Conserved strings in five Pauli strings on five qubits

Each site has a spin ½ with Pauli matrices X, Y, Z, and a string is a product of these. Find the lowest eigenvalue E₀, and the next, of
  (a) H = −3X₃ + Z₅ − 2X₂Z₅ − Z₄X₅ − 4Z₁X₃Z₅
  (b) H = X₃ − Z₅ − X₂Z₅ + Z₄X₅ + Z₁X₃Z₅
  (c) H = 2X₃ + 3Z₅ + X₂Z₅ − 3Z₄X₅ + Z₁X₃Z₅
  (d) H = X₃ + 2Z₅ − 2X₂Z₅ − Z₄X₅ − 2Z₁X₃Z₅

Lower bounds are rounded down. Percentages come from the rounded numbers as printed.

(a) A sum Σ aP of mutually anticommuting strings squares to Σ a², so it is at least −√(Σ a²). Splitting the terms into such groups,
  −Z₄X₅ − 4Z₁X₃Z₅ ≥ −√(1 + 16) = −√17
  −3X₃ + Z₅ − 2X₂Z₅ ≥ −6 (term by term)
and E₀ ≥ −6 − √17 ≥ −10.1232.

The independent strings q₁ = X₂, q₂ = X₃ and q₃ = Z₁X₃ commute with each other and with every term, so each can be set to ±1. Since X₂Z₅ = q₁·Z₅, Z₁X₃Z₅ = q₃·Z₅, X₃ = q₂,
  H = −3q₂ + (1 − 2q₁ − 4q₃)Z₅ − Z₄X₅.
Here Z₅ and Z₄X₅ anticommute. In a sector their sum is traceless, and gives a square root with either sign.

Each row is a sector. Its lowest level is the constant, if any, minus the length of each vector of coefficients.
q₁ q₂ q₃ | constant | coefficients of Z₅, Z₄X₅ | lowest level
+ + + | −3 | (−5, −1) | −3 − √26 ≈ −8.099
+ + − | −3 | (3, −1) | −3 − √10 ≈ −6.162
+ − + | 3 | (−5, −1) | 3 − √26 ≈ −2.099
+ − − | 3 | (3, −1) | 3 − √10 ≈ −0.162
− + + | −3 | (−1, −1) | −3 − √2 ≈ −4.414
− + − | −3 | (7, −1) | −3 − 5√2 ≈ −10.071
− − + | 3 | (−1, −1) | 3 − √2 ≈ 1.586
− − − | 3 | (7, −1) | 3 − 5√2 ≈ −4.071

Each choice of the q's and of the roots' signs holds two states. So E₀ = −3 − 5√2 ≈ −10.0711, with two states. The next level is −3 − √26, and the gap is 5√2 − √26 ≈ 1.9720. The first bound was 0.52% too low.

(b) Grouping the terms,
  Z₄X₅ − Z₅ ≥ −√(1 + 1) = −√2
  X₃ − X₂Z₅ + Z₁X₃Z₅ ≥ −3 (term by term)
and E₀ ≥ −3 − √2 ≥ −4.4143.

As before,
  H = q₂ + (−1 − q₁ + q₃)Z₅ + Z₄X₅.

q₁ q₂ q₃ | constant | coefficients of Z₅, Z₄X₅ | lowest level
+ + + | 1 | (−1, 1) | 1 − √2 ≈ −0.414
+ + − | 1 | (−3, 1) | 1 − √10 ≈ −2.162
+ − + | −1 | (−1, 1) | −1 − √2 ≈ −2.414
+ − − | −1 | (−3, 1) | −1 − √10 ≈ −4.162
− + + | 1 | (1, 1) | 1 − √2 ≈ −0.414
− + − | 1 | (−1, 1) | 1 − √2 ≈ −0.414
− − + | −1 | (1, 1) | −1 − √2 ≈ −2.414
− − − | −1 | (−1, 1) | −1 − √2 ≈ −2.414

Each choice of the q's and of the roots' signs holds two states. So E₀ = −1 − √10 ≈ −4.1623, with two states. The next level is −1 − √2, and the gap is −√2 + √10 ≈ 1.7481. The first bound was 6.1% too low.

(c) Grouping the terms,
  −3Z₄X₅ + 3Z₅ ≥ −√(9 + 9) = −3√2
  2X₃ + X₂Z₅ + Z₁X₃Z₅ ≥ −4 (term by term)
and E₀ ≥ −4 − 3√2 ≥ −8.2427.

As before,
  H = 2q₂ + (3 + q₁ + q₃)Z₅ − 3Z₄X₅.

q₁ q₂ q₃ | constant | coefficients of Z₅, Z₄X₅ | lowest level
+ + + | 2 | (5, −3) | 2 − √34 ≈ −3.831
+ + − | 2 | (3, −3) | 2 − 3√2 ≈ −2.243
+ − + | −2 | (5, −3) | −2 − √34 ≈ −7.831
+ − − | −2 | (3, −3) | −2 − 3√2 ≈ −6.243
− + + | 2 | (3, −3) | 2 − 3√2 ≈ −2.243
− + − | 2 | (1, −3) | 2 − √10 ≈ −1.162
− − + | −2 | (3, −3) | −2 − 3√2 ≈ −6.243
− − − | −2 | (1, −3) | −2 − √10 ≈ −5.162

Each choice of the q's and of the roots' signs holds two states. So E₀ = −2 − √34 ≈ −7.8310, with two states. The next level is −2 − 3√2, and the gap is −3√2 + √34 ≈ 1.5883. The first bound was 5.3% too low.

(d) Grouping the terms,
  −Z₄X₅ + 2Z₅ ≥ −√(1 + 4) = −√5
  X₃ − 2X₂Z₅ − 2Z₁X₃Z₅ ≥ −5 (term by term)
and E₀ ≥ −5 − √5 ≥ −7.2361.

As before,
  H = q₂ + (2 − 2q₁ − 2q₃)Z₅ − Z₄X₅.

q₁ q₂ q₃ | constant | coefficients of Z₅, Z₄X₅ | lowest level
+ + + | 1 | (−2, −1) | 1 − √5 ≈ −1.236
+ + − | 1 | (2, −1) | 1 − √5 ≈ −1.236
+ − + | −1 | (−2, −1) | −1 − √5 ≈ −3.236
+ − − | −1 | (2, −1) | −1 − √5 ≈ −3.236
− + + | 1 | (2, −1) | 1 − √5 ≈ −1.236
− + − | 1 | (6, −1) | 1 − √37 ≈ −5.083
− − + | −1 | (2, −1) | −1 − √5 ≈ −3.236
− − − | −1 | (6, −1) | −1 − √37 ≈ −7.083

Each choice of the q's and of the roots' signs holds two states. So E₀ = −1 − √37 ≈ −7.0828, with two states. The next level is 1 − √37, and the gap is 2. The first bound was 2.2% too low.